# Completing a square for each off-diagonal term: one C–N π bond and two lone pairs of diaminocarbene with the three bonds at N3 each 40° out of plane

Diaminocarbene (CH₄N₂, SMILES N[C]N, with its heavy atoms numbered from the left), with the three bonds at N3 each 40° out of plane. Bond lengths in Å: N1–C 1.33. We keep 6 electrons in 4 atom-centred combinations of RHF/6-31G* orbitals, and freeze the other 18. They are 1 = sp(N3), 2 = p(N1), 3 = p(C), 4 = sp(C). Only the Coulomb integrals (pp|qq) and the larger exchange integrals (pq|pq) are kept, and the mean field of the others is included in h. Off-diagonal elements of h that are smaller than 20 millihartree are dropped.

H = Σ h_pq E_pq + ½ Σ (pq|rs) (E_pq E_rs − δ_qr E_ps), where E_pq = a†_p↑ a_q↑ + a†_p↓ a_q↓. It is defined by these rounded integrals, in units of 10 millihartree, with h_pq = h_qp and (pq|rs) = (qp|rs) = (rs|pq). Any others are zero.
h11 = −231, h22 = −208, h33 = −221, h44 = −228, h13 = 13, h14 = 2, h23 = −14
(11|11) = 77, (11|22) = 21, (11|33) = 31, (11|44) = 27, (22|22) = 68, (22|33) = 34, (22|44) = 30, (33|33) = 62, (33|44) = 54, (44|44) = 64
(34|34) = 7

Proved bounds are rounded outwards, the gaps between them come from the printed numbers, and a number after “at most” is rounded up. Means, estimates and other approximate numbers below are rounded one at a time, so a list of them can miss its exact total in the last digit, and one that shows as zero may just be small. The bounds and gains that are used to compare choices come from unrounded coefficients, so a proof with rounded ones can differ from them. Choices that are combined are tuned again together, so their gains do not simply add.

The aim is to bound the lowest energy E with three up and three down electrons from below, by using the Cauchy–Schwarz inequality to trade every term that moves electrons for terms that only count them.

## A trial state

H is small enough to diagonalize numerically, so we use the ground state and its energy to choose a short trial state, allowing up to nine configurations and 30 determinants in all. For an upper bound, mix these configurations, where |2↑↓2⟩ means a†_1↑ a†_1↓ a†_2↑ a†_3↓ a†_4↑ a†_4↓ acting on the vacuum, and so on:
φ1 = |2202⟩
φ2 = |2↑↓2⟩ − |2↓↑2⟩
φ3 = |↑2↓2⟩ − |↓2↑2⟩
φ4 = |↑↓22⟩ − |↓↑22⟩
φ5 = |2022⟩
φ6 = |2220⟩
φ7 = |0222⟩
The determinant |2202⟩ has the energy −2·231 − 2·208 − 2·228 + 77 + 68 + 64 + 4·21 + 4·27 + 4·30 = −813. By the Slater–Condon rules, the lower triangle of ⟨φi|H + 813|φj⟩ is
φ1: 0
φ2: −28, 28
φ3: 26, 0, 74
φ4: 0, −26, 28, 138
φ5: 0, −28, 0, 0, 90
φ6: 7, 0, 0, 0, 0, 44
φ7: 0, 0, 26, 0, 0, 0, 151
Take ψ = 100 φ1 + 49 φ2 − 26 φ3 + 11 φ4 + 12 φ5 − 11 φ6 + 4 φ7. Then ⟨ψ|H + 813|ψ⟩ = −352730 and ⟨ψ|ψ⟩ = 16677, so E ≤ −813 − 352730/16677 ≤ −834.15.

## The terms to pay for

Write a1 = a_1↑ and b1 = a_1↓, x1 = a1†a1 and y1 = b1†b1 for their occupations, x1′ = 1 − x1, and so on. Let D be the part of H that is diagonal in these occupations. The ground state can be taken even or odd under reversing all spins. Then a term and its mirror image have the same mean, so we add their coefficients, and we average over each determinant and its mirror image. Measured from −813, D has the values
|2202⟩ 0, |22↑↓⟩ 13, |2↑↓2⟩ 14, |2↑2↓⟩ 31, |↑2↓2⟩ 37, |2220⟩ 44, |↑22↓⟩ 54, |↑↓22⟩ 69, |2022⟩ 90, |0222⟩ 151

The amplitude of a single hop can depend on the other occupations. Wherever the hop can act, we can rewrite it by using x + x′ = 1 and the fixed numbers of electrons: the x′ add up to 1 and the y′ add up to 1. We choose the form whose pieces will be cheapest, which usually means factors that are rarely 1 in ψ:
a3†a1: 26 becomes 26 y1′ + 26 y2′ + 26 y3′ + 26 y4′
a3†a2: −28 becomes −28 y1′ − 28 y2′ − 28 y3′ − 28 y4′
a4†a1: 4 becomes 4 y1′ + 4 y2′ + 4 y3′ + 4 y4′

The rest of H is then Σ t (X + X†), with these terms.

| term | X | t | 2t ⟨X⟩ in ψ |
| --- | --- | --- | --- |
| 1 | a3†b4†b3a4 | 7 | 0.00 |
| 2 | a4†b4†b3a3 | 7 | −0.92 |
| 3 | y1′a3†a1 | 26 | −0.32 |
| 4 | y2′a3†a1 | 26 | −1.68 |
| 5 | y3′a3†a1 | 26 | −8.11 |
| 6 | y4′a3†a1 | 26 | 0.00 |
| 7 | y1′a3†a2 | −28 | −0.96 |
| 8 | y2′a3†a2 | −28 | −1.97 |
| 9 | y3′a3†a2 | −28 | −16.45 |
| 10 | y4′a3†a2 | −28 | 0.00 |
| 11 | y1′a4†a1 | 4 | 0.00 |
| 12 | y2′a4†a1 | 4 | 0.00 |
| 13 | y3′a4†a1 | 4 | 0.00 |
| 14 | y4′a4†a1 | 4 | 0.00 |

## Choosing how to factor each term

If X = ±A†B, and α and β are positive with αβ ≥ t², then
α A†A + β B†B + t (X + X†) = (αA ± tB)†(αA ± tB)/α + (β − t²/α) B†B ≥ 0.
So the term can be traded for −α A†A − β B†B, which is diagonal. In a state where these two have the means p and q, the best ratio is α/β = q/p, and the trade costs 2|t| √(pq). We want the factoring with the smallest pq, among those with at most two fermion operators in each factor. To estimate p and q, use ψ, adding 0.001 to the probability of every determinant, without normalizing again, so that none is free.

Term 2, a4†b4†b3a3:
(b4a4)†(b3a3): ⟨x4y4⟩ ≈ 1.0017 and ⟨x3y3⟩ ≈ 0.0404, which costs about 2.82
−(b3†a4)†(b4†a3): ⟨x4y3′⟩ ≈ 0.7871 and ⟨x3y4′⟩ ≈ 0.0103, which costs about 1.26
(a3†a4)†(b4†b3): ⟨x3′x4⟩ ≈ 0.7881 and ⟨y3y4′⟩ ≈ 0.0113, which costs about 1.32
(b3†b4)†(a4†a3): ⟨y3′y4⟩ ≈ 0.7881 and ⟨x3x4′⟩ ≈ 0.0113, which costs about 1.32
−(a3†b4)†(a4†b3): ⟨x3′y4⟩ ≈ 0.7871 and ⟨x4′y3⟩ ≈ 0.0103, which costs about 1.26
(a3†b3†)†(a4†b4†): ⟨x3′y3′⟩ ≈ 0.6006 and ⟨x4′y4′⟩ ≈ 0.0083, which costs about 0.99
Take (a3†b3†)†(a4†b4†).

Term 4, y2′a3†a1:
(b2†a3)†(b2†a1): ⟨x3y2′⟩ ≈ 0.0189 and ⟨x1y2′⟩ ≈ 0.1556, which costs about 2.82
−(a1†b2†)†(a3†b2†): ⟨x1′y2′⟩ ≈ 0.0083 and ⟨x3′y2′⟩ ≈ 0.1450, which costs about 1.80
(y2′)†(a3†a1): ⟨y2′⟩ ≈ 0.164 and ⟨x1x3′⟩ ≈ 0.788, which costs about 18.69
(a1†a3)†(y2′): ⟨x1′x3⟩ ≈ 0.0527 and ⟨y2′⟩ ≈ 0.1639, which costs about 4.83
Take −(a1†b2†)†(a3†b2†).

Term 5, y3′a3†a1:
(b3†a3)†(b3†a1): ⟨x3y3′⟩ ≈ 0.1875 and ⟨x1y3′⟩ ≈ 0.7466, which costs about 19.46
−(a1†b3†)†(a3†b3†): ⟨x1′y3′⟩ ≈ 0.0415 and ⟨x3′y3′⟩ ≈ 0.6006, which costs about 8.21
(y3′)†(a3†a1): ⟨y3′⟩ ≈ 0.788 and ⟨x1x3′⟩ ≈ 0.788, which costs about 40.98
(a1†a3)†(y3′): ⟨x1′x3⟩ ≈ 0.0527 and ⟨y3′⟩ ≈ 0.7881, which costs about 10.60
Take −(a1†b3†)†(a3†b3†).

Term 8, y2′a3†a2:
(b2†a3)†(b2†a2): ⟨x3y2′⟩ ≈ 0.0189 and ⟨x2y2′⟩ ≈ 0.1542, which costs about 3.02
−(a2†b2†)†(a3†b2†): ⟨x2′y2′⟩ ≈ 0.0096 and ⟨x3′y2′⟩ ≈ 0.1450, which costs about 2.09
(y2′)†(a3†a2): ⟨y2′⟩ ≈ 0.16386 and ⟨x2x3′⟩ ≈ 0.78813, which costs about 20.12
(a2†a3)†(y2′): ⟨x2′x3⟩ ≈ 0.164 and ⟨y2′⟩ ≈ 0.164, which costs about 9.18
Take −(a2†b2†)†(a3†b2†).

Term 9, y3′a3†a2:
(b3†a3)†(b3†a2): ⟨x3y3′⟩ ≈ 0.1875 and ⟨x2y3′⟩ ≈ 0.6432, which costs about 19.45
−(a2†b3†)†(a3†b3†): ⟨x2′y3′⟩ ≈ 0.14497 and ⟨x3′y3′⟩ ≈ 0.60063, which costs about 16.52
(y3′)†(a3†a2): ⟨y3′⟩ ≈ 0.78813 and ⟨x2x3′⟩ ≈ 0.78813, which costs about 44.14
(a2†a3)†(y3′): ⟨x2′x3⟩ ≈ 0.16386 and ⟨y3′⟩ ≈ 0.78813, which costs about 20.12
Take −(a2†b3†)†(a3†b3†).

## Balancing the squares

Factor the other terms by the same rule. The bound will be the lowest value of what is left of D, so no determinant may be lowered too far. Each proof is tuned with a small margin for rounding and a slight preference for small α and β, which can lower its bound a little. With the ratios that suit ψ, |22↑↓⟩ would be left at about −33.9. Shifting the ratios numerically, to make the lowest value as high as possible, gives these.

| term | t | X | α A†A | β B†B | slack in ψ |
| --- | --- | --- | --- | --- | --- |
| 1 | 7 | (a4†b3†)†(a3†b4†) | 7 x4′y3′ | 7 x3′y4′ | 0.00 |
| 2 | 7 | (a3†b3†)†(a4†b4†) | 0.77 x3′y3′ | 64 x4′y4′ | 0.00 |
| 3 | 26 | −(a1†b1†)†(a3†b1†) | 170 x1′y1′ | 3.98 x3′y1′ | 0.00 |
| 4 | 26 | −(a1†b2†)†(a3†b2†) | 114 x1′y2′ | 5.93 x3′y2′ | 0.00 |
| 5 | 26 | −(a1†b3†)†(a3†b3†) | 99.7 x1′y3′ | 6.79 x3′y3′ | 0.01 |
| 6 | 26 | −(a1†b4†)†(a3†b4†) | 64.4 x1′y4′ | 10.5 x3′y4′ | 0.00 |
| 7 | −28 | −(a2†b1†)†(a3†b1†) | 65.5 x2′y1′ | 11.97 x3′y1′ | 0.00 |
| 8 | −28 | −(a2†b2†)†(a3†b2†) | 110 x2′y2′ | 7.13 x3′y2′ | 0.00 |
| 9 | −28 | −(a2†b3†)†(a3†b3†) | 57.3 x2′y3′ | 13.69 x3′y3′ | 0.00 |
| 10 | −28 | −(a2†b4†)†(a3†b4†) | 69.4 x2′y4′ | 11.3 x3′y4′ | 0.00 |
| 11 | 4 | −(a1†b1†)†(a4†b1†) | 1.31 x1′y1′ | 12.3 x4′y1′ | 0.00 |
| 12 | 4 | −(a1†b2†)†(a4†b2†) | 0.48 x1′y2′ | 34 x4′y2′ | 0.00 |
| 13 | 4 | −(a1†b3†)†(a4†b3†) | 0.5 x1′y3′ | 32 x4′y3′ | 0.02 |
| 14 | 4 | −(a1†b4†)†(a4†b4†) | 33 x1′y4′ | 0.49 x4′y4′ | 0.00 |

What is left of D is
|2202⟩ −21.25, |22↑↓⟩ −20.9, |2↑↓2⟩ −21.18, |2↑2↓⟩ −20.7, |↑2↓2⟩ −21.075, |2220⟩ −20.49, |↑22↓⟩ −0.85, |↑↓22⟩ −20.99, |2022⟩ −20, |0222⟩ −20.31
Its lowest value gives E ≥ −813 − 21.25 = −834.25. That is at most 0.10 below the upper bound. The slacks in the table account for 0.03, and determinants that are left above the lowest for 0.06. Rounding accounts for the remaining 0.01.

We also scan for better squares, and try two candidates, but none raises the bound by as much as 0.01 (computed, not proved).

## Result

So −834.25 ≤ E ≤ −834.15 is proved for this Hamiltonian. The window is 0.10 wide (about 1.0 millihartree), against the 21.15 by which the upper bound lies below the lowest determinant. Diagonalizing in floating point gives E ≈ −834.16, which isn't part of the proof.

# The same method for the out-of-plane π and unpaired electrons of the thioformyl radical

The thioformyl radical (CHS, SMILES [CH]=S). It lies in the xy plane. Bond lengths in Å: C–S 1.56. We keep 3 electrons in 3 localized ROHF/cc-pVDZ orbitals of the doublet, and freeze the other 20. Filled in the mean field: 1 = πz(C–S). Half filled: 2 = π*(C–S). Empty: 3 = πz*(C–S).

H = Σ h_pq E_pq + ½ Σ (pq|rs) (E_pq E_rs − δ_qr E_ps), where E_pq = a†_p↑ a_q↑ + a†_p↓ a_q↓. It is defined by these rounded integrals, in units of 10 millihartree, with h_pq = h_qp and (pq|rs) = (qp|rs) = (rs|pq). Any others are zero.
h11 = −119, h22 = −107, h33 = −98, h13 = −6
(11|11) = 42, (11|22) = 35, (11|33) = 40, (22|22) = 47, (22|33) = 42, (33|33) = 47
(12|12) = 1, (13|13) = 11, (23|23) = 3
(11|13) = −1, (22|13) = 7, (33|13) = 7
(12|23) = 1

The aim is to bound the lowest energy E with two up and one down electron from below, by using the Cauchy–Schwarz inequality to trade every term that moves electrons for terms that only count them.

## A trial state

H is small enough to diagonalize numerically, so we use the ground state and its energy to choose a short trial state, allowing up to nine configurations and 30 determinants in all. For an upper bound, mix these configurations, where |2↑0⟩ means a†_1↑ a†_1↓ a†_2↑ acting on the vacuum, and so on:
φ1 = |2↑0⟩
φ2 = |0↑2⟩
φ3 = |↑↓↑⟩ − |↓↑↑⟩
The determinant |2↑0⟩ has the energy −2·119 − 107 + 42 + 2·35 − 1 = −234. By the Slater–Condon rules, the lower triangle of ⟨φi|H + 234|φj⟩ is
φ1: 0
φ2: 11, 59
φ3: 2, −9, 42
Take ψ = 50 φ1 − 10 φ2 − 4 φ3. Then ⟨ψ|H + 234|ψ⟩ = −5948 and ⟨ψ|ψ⟩ = 2632, so E ≤ −234 − 5948/2632 ≤ −236.25.

## The terms to pay for

Measured from −234, D has the values
|2↑0⟩ 0, |20↑⟩ 9, |↑↓↑⟩ 16, |↑20⟩ 17, |↓↑↑⟩ 24, |↑↑↓⟩ 26, |↑02⟩ 35, |02↑⟩ 50, |0↑2⟩ 59

The amplitude of a single hop can depend on the other occupations. Wherever the hop can act, we can rewrite it by using x + x′ = 1 and the fixed numbers of electrons: the x′ add up to 1 and the y add up to 1. We choose the form whose pieces will be cheapest, which usually means factors that are rarely 1 in ψ:
a3†a1: −6 − y1 + 6 x2 + 7 y2 + 7 y3 becomes −y1 + 7 y2 + 7 y3
b3†b1: −6 − x1 + 7 x2 + 6 y2 + 7 x3 becomes 8 x1′

The rest of H is then Σ t (X + X†), with these terms.

| term | X | t | 2t ⟨X⟩ in ψ |
| --- | --- | --- | --- |
| 1 | a1†b2†b1a2 | 1 | 0.01 |
| 2 | a1†b3†b2a2 | 1 | 0.00 |
| 3 | a3†b1†b2a2 | 1 | 0.00 |
| 4 | a1†b3†b1a3 | 11 | 0.00 |
| 5 | a2†b2†b1a1 | 1 | 0.00 |
| 6 | a2†b3†b2a1 | 1 | −0.03 |
| 7 | a3†b2†b1a2 | 1 | −0.15 |
| 8 | a2†b3†b2a3 | 3 | 0.00 |
| 9 | a3†b3†b1a1 | 11 | −4.18 |
| 10 | a3†b3†b2a2 | 3 | 0.00 |
| 11 | y1a3†a1 | −1 | −0.15 |
| 12 | y2a3†a1 | 7 | 0.00 |
| 13 | y3a3†a1 | 7 | 0.00 |
| 14 | x1′b3†b1 | 8 | −0.24 |

## Choosing how to factor each term

Term 7, a3†b2†b1a2:
(b2a3)†(b1a2): ⟨x3y2⟩ ≈ 0.008 and ⟨x2y1⟩ ≈ 0.958, which costs about 0.18
−(b1†a3)†(b2†a2): ⟨x3y1′⟩ ≈ 0.048 and ⟨x2y2′⟩ ≈ 0.998, which costs about 0.44
(a2†a3)†(b2†b1): ⟨x2′x3⟩ ≈ 0.009 and ⟨y1y2′⟩ ≈ 0.959, which costs about 0.19
(b1†b2)†(a3†a2): ⟨y1′y2⟩ ≈ 0.009 and ⟨x2x3′⟩ ≈ 0.953, which costs about 0.19
−(a2†b2)†(a3†b1): ⟨x2′y2⟩ ≈ 0.007 and ⟨x3′y1⟩ ≈ 0.951, which costs about 0.16
(a2†b1†)†(a3†b2†): ⟨x2′y1′⟩ ≈ 0.0081 and ⟨x3′y2′⟩ ≈ 0.9518, which costs about 0.18
Take −(a2†b2)†(a3†b1).

Term 9, a3†b3†b1a1:
(b3a3)†(b1a1): ⟨x3y3⟩ ≈ 0.040 and ⟨x1y1⟩ ≈ 0.952, which costs about 4.29
−(b1†a3)†(b3†a1): ⟨x3y1′⟩ ≈ 0.0481 and ⟨x1y3′⟩ ≈ 0.9599, which costs about 4.73
(a1†a3)†(b3†b1): ⟨x1′x3⟩ ≈ 0.047 and ⟨y1y3′⟩ ≈ 0.959, which costs about 4.67
(b1†b3)†(a3†a1): ⟨y1′y3⟩ ≈ 0.041 and ⟨x1x3′⟩ ≈ 0.953, which costs about 4.35
−(a1†b3)†(a3†b1): ⟨x1′y3⟩ ≈ 0.039 and ⟨x3′y1⟩ ≈ 0.951, which costs about 4.24
(a1†b1†)†(a3†b3†): ⟨x1′y1′⟩ ≈ 0.040 and ⟨x3′y3′⟩ ≈ 0.952, which costs about 4.29
Take −(a1†b3)†(a3†b1).

Term 11, y1a3†a1:
(b1a3)†(b1a1): ⟨x3y1⟩ ≈ 0.0081 and ⟨x1y1⟩ ≈ 0.9518, which costs about 0.18
−(a1†b1)†(a3†b1): ⟨x1′y1⟩ ≈ 0.007 and ⟨x3′y1⟩ ≈ 0.951, which costs about 0.16
(y1)†(a3†a1): ⟨y1⟩ ≈ 0.959 and ⟨x1x3′⟩ ≈ 0.953, which costs about 1.91
(a1†a3)†(y1): ⟨x1′x3⟩ ≈ 0.047 and ⟨y1⟩ ≈ 0.959, which costs about 0.42
Take −(a1†b1)†(a3†b1).

Term 14, x1′b3†b1:
(a1†b3)†(a1†b1): ⟨x1′y3⟩ ≈ 0.0390 and ⟨x1′y1⟩ ≈ 0.0071, which costs about 0.27
−(a1†b1†)†(a1†b3†): ⟨x1′y1′⟩ ≈ 0.040 and ⟨x1′y3′⟩ ≈ 0.008, which costs about 0.29
(x1′)†(b3†b1): ⟨x1′⟩ ≈ 0.047 and ⟨y1y3′⟩ ≈ 0.959, which costs about 3.40
(b1†b3)†(x1′): ⟨y1′y3⟩ ≈ 0.041 and ⟨x1′⟩ ≈ 0.047, which costs about 0.70
Take (a1†b3)†(a1†b1).

## Balancing the squares

Factor the other terms by the same rule. With the ratios that suit ψ, |↑↑↓⟩ would be left at about −55.0. Shifting the ratios numerically, to make the lowest value as high as possible, gives these.

| term | t | X | α A†A | β B†B | slack in ψ |
| --- | --- | --- | --- | --- | --- |
| 1 | 1 | −(a2†b2)†(a1†b1) | 1.6 x2′y2 | 0.63 x1′y1 | 0.03 |
| 2 | 1 | −(a2†b3)†(a1†b2) | x2′y3 | x1′y2 | 0.00 |
| 3 | 1 | −(a2†b1)†(a3†b2) | x2′y1 | x3′y2 | 0.00 |
| 4 | 11 | −(a3†b3)†(a1†b1) | 14 x3′y3 | 8.65 x1′y1 | 0.05 |
| 5 | 1 | −(a1†b2)†(a2†b1) | x1′y2 | x2′y1 | 0.00 |
| 6 | 1 | −(a1†b3)†(a2†b2) | 0.46 x1′y3 | 2.2 x2′y2 | 0.00 |
| 7 | 1 | −(a2†b2)†(a3†b1) | 10 x2′y2 | 0.1 x3′y1 | 0.00 |
| 8 | 3 | −(a3†b3)†(a2†b2) | 2.3 x3′y3 | 3.93 x2′y2 | 0.02 |
| 9 | 11 | −(a1†b3)†(a3†b1) | 51.1 x1′y3 | 2.37 x3′y1 | 0.01 |
| 10 | 3 | −(a2†b3)†(a3†b2) | 3 x2′y3 | 3 x3′y2 | 0.00 |
| 11 | −1 | −(a1†b1)†(a3†b1) | 6.3 x1′y1 | 0.16 x3′y1 | 0.04 |
| 12 | 7 | −(a1†b2)†(a3†b2) | 7 x1′y2 | 7 x3′y2 | 0.00 |
| 13 | 7 | −(a1†b3)†(a3†b3) | 4.02 x1′y3 | 12.2 x3′y3 | 0.15 |
| 14 | 8 | (a1†b3)†(a1†b1) | 5.88 x1′y3 | 10.9 x1′y1 | 0.05 |

What is left of D is
|2↑0⟩ −2.63, |20↑⟩ 7, |↑↓↑⟩ −1.73, |↑20⟩ 6, |↓↑↑⟩ −2.48, |↑↑↓⟩ −2.5, |↑02⟩ 31, |02↑⟩ 41, |0↑2⟩ −2.46
Its lowest value gives E ≥ −234 − 2.63 = −236.63. That is at most 0.38 below the upper bound. The slacks in the table account for 0.35, and determinants that are left above the lowest for 0.01. Rounding accounts for the remaining 0.02.

## Looking for better squares

No ratios can do much better with these squares, because they can't rule out a mixture of determinants with about these probabilities, in which the terms lower the energy by as much as the squares allow:
|2↑0⟩ 0.914, |↑↓↑⟩ 0.0080, |↓↑↑⟩ 0.022, |↑↑↓⟩ 0.014, |0↑2⟩ 0.042
These are rounded, and any under 0.000001 are left out, so they may not add up to exactly 1.

A new square can help only if it rules that mixture out.
- Another factoring can help only if its pq is smaller for the mixture.
- Putting 1 = a†a + aa† between A† and B, for any spin orbital, gives factors with one more fermion operator, which lower fewer determinants.
- A square of two products lets its term lower the energy, whatever its sign in ψ. If the term doesn't really lower the energy, add a third product that cancels the other two on ψ. Its cross terms change other terms' coefficients.

For each term, we scan all the other factorings, and all the ways to insert 1 just once in its present factoring, to find which cost least for the mixture. We also scan the terms' factors for a third product that cancels well. The candidates are the most promising few of each kind, judged by their costs and by the terms' signs in ψ.

With the best unrounded ratios, the squares so far give about −236.61. Here are the candidates that the scan picks, with costs from the unrounded probabilities, and each with the rise from that when all the ratios are balanced again (computed, not proved).
1. Factor some of term 2 as (b3a1)†(b2a2). Its cost for the mixture goes from 0.00 to 0.00. Rise: 0.00.
2. Factor some of term 3 as (b1a3)†(b2a2). Its cost for the mixture goes from 0.00 to 0.00. Rise: 0.00.
3. Square a3†b3 − a1†b1 − 0.4 a1†b3 for term 4. That term's full cost for the mixture is 0.38, and it contributes 0.00 in ψ. Rise: 0.27.
4. Square a1†b3 − a3†b3 + 2.5 a1†b1 for term 13. That term's full cost for the mixture is 0.34, and it contributes 0.00 in ψ. Rise: 0.19.
5. Square a1†b3 + a1†b1 − 1.5 a2†b2 for term 14. That term's full cost for the mixture is 0.49, and it contributes −0.24 in ψ. Rise: 0.05.
We add them in turn, largest rise first, and keep up to four that each gain more than 0.03 plus 6% of the gap to the upper bound, both alone and on top of those already kept. If together they close less than 15% of that gap, we keep none.
Take candidate 3, for a bound of about −236.34.

We scan again, and try five candidates, but none adds enough to keep. The best would raise the bound by about 0.03 (computed, not proved).

## The improved proof

With |A|² = A†A, subtract
11|a3†b3 − a1†b1 − 0.4 a1†b3|², which takes 11 x3′y3 + 11 x1′y1 + 1.76 x1′y3 from D
That leaves t = 0 for term 4, t = 2.6 for term 13 and t = 3.6 for term 14.

| term | t | X | α A†A | β B†B | slack in ψ |
| --- | --- | --- | --- | --- | --- |
| 1 | 1 | −(a2†b2)†(a1†b1) | 1.4 x2′y2 | 0.72 x1′y1 | 0.03 |
| 2 | 1 | −(a2†b3)†(a1†b2) | x2′y3 | x1′y2 | 0.00 |
| 3 | 1 | −(a2†b1)†(a3†b2) | x2′y1 | x3′y2 | 0.00 |
| 5 | 1 | −(a1†b2)†(a2†b1) | x1′y2 | x2′y1 | 0.00 |
| 6 | 1 | −(a1†b3)†(a2†b2) | 0.42 x1′y3 | 2.4 x2′y2 | 0.00 |
| 7 | 1 | −(a2†b2)†(a3†b1) | 12 x2′y2 | 0.09 x3′y1 | 0.01 |
| 8 | 3 | −(a3†b3)†(a2†b2) | 5.48 x3′y3 | 1.65 x2′y2 | 0.01 |
| 9 | 11 | −(a1†b3)†(a3†b1) | 56.2 x1′y3 | 2.16 x3′y1 | 0.01 |
| 10 | 3 | −(a2†b3)†(a3†b2) | 3 x2′y3 | 3 x3′y2 | 0.00 |
| 11 | −1 | −(a1†b1)†(a3†b1) | 8.5 x1′y1 | 0.12 x3′y1 | 0.01 |
| 12 | 7 | −(a1†b2)†(a3†b2) | 7 x1′y2 | 7 x3′y2 | 0.00 |
| 13 | 2.6 | −(a1†b3)†(a3†b3) | 0.62 x1′y3 | 11 x3′y3 | 0.02 |
| 14 | 3.6 | (a1†b3)†(a1†b1) | 2.16 x1′y3 | 6.02 x1′y1 | 0.01 |

What is left of D is
|2↑0⟩ −2.37, |20↑⟩ 7, |↑↓↑⟩ −1.45, |↑20⟩ 6, |↓↑↑⟩ −2.24, |↑↑↓⟩ −1.48, |↑02⟩ 31, |02↑⟩ 41, |0↑2⟩ −2.16
Its lowest value gives E ≥ −234 − 2.37 = −236.37. That is at most 0.12 below the upper bound. The slacks in the table account for 0.10, the squares of three products for 0.00, and determinants that are left above the lowest for 0.01. Rounding accounts for the remaining 0.01.

## Result

So −236.37 ≤ E ≤ −236.25 is proved for this Hamiltonian. The window is 0.12 wide (about 1.2 millihartree), against the 2.25 by which the upper bound lies below the lowest determinant. Diagonalizing in floating point gives E ≈ −236.29, which isn't part of the proof.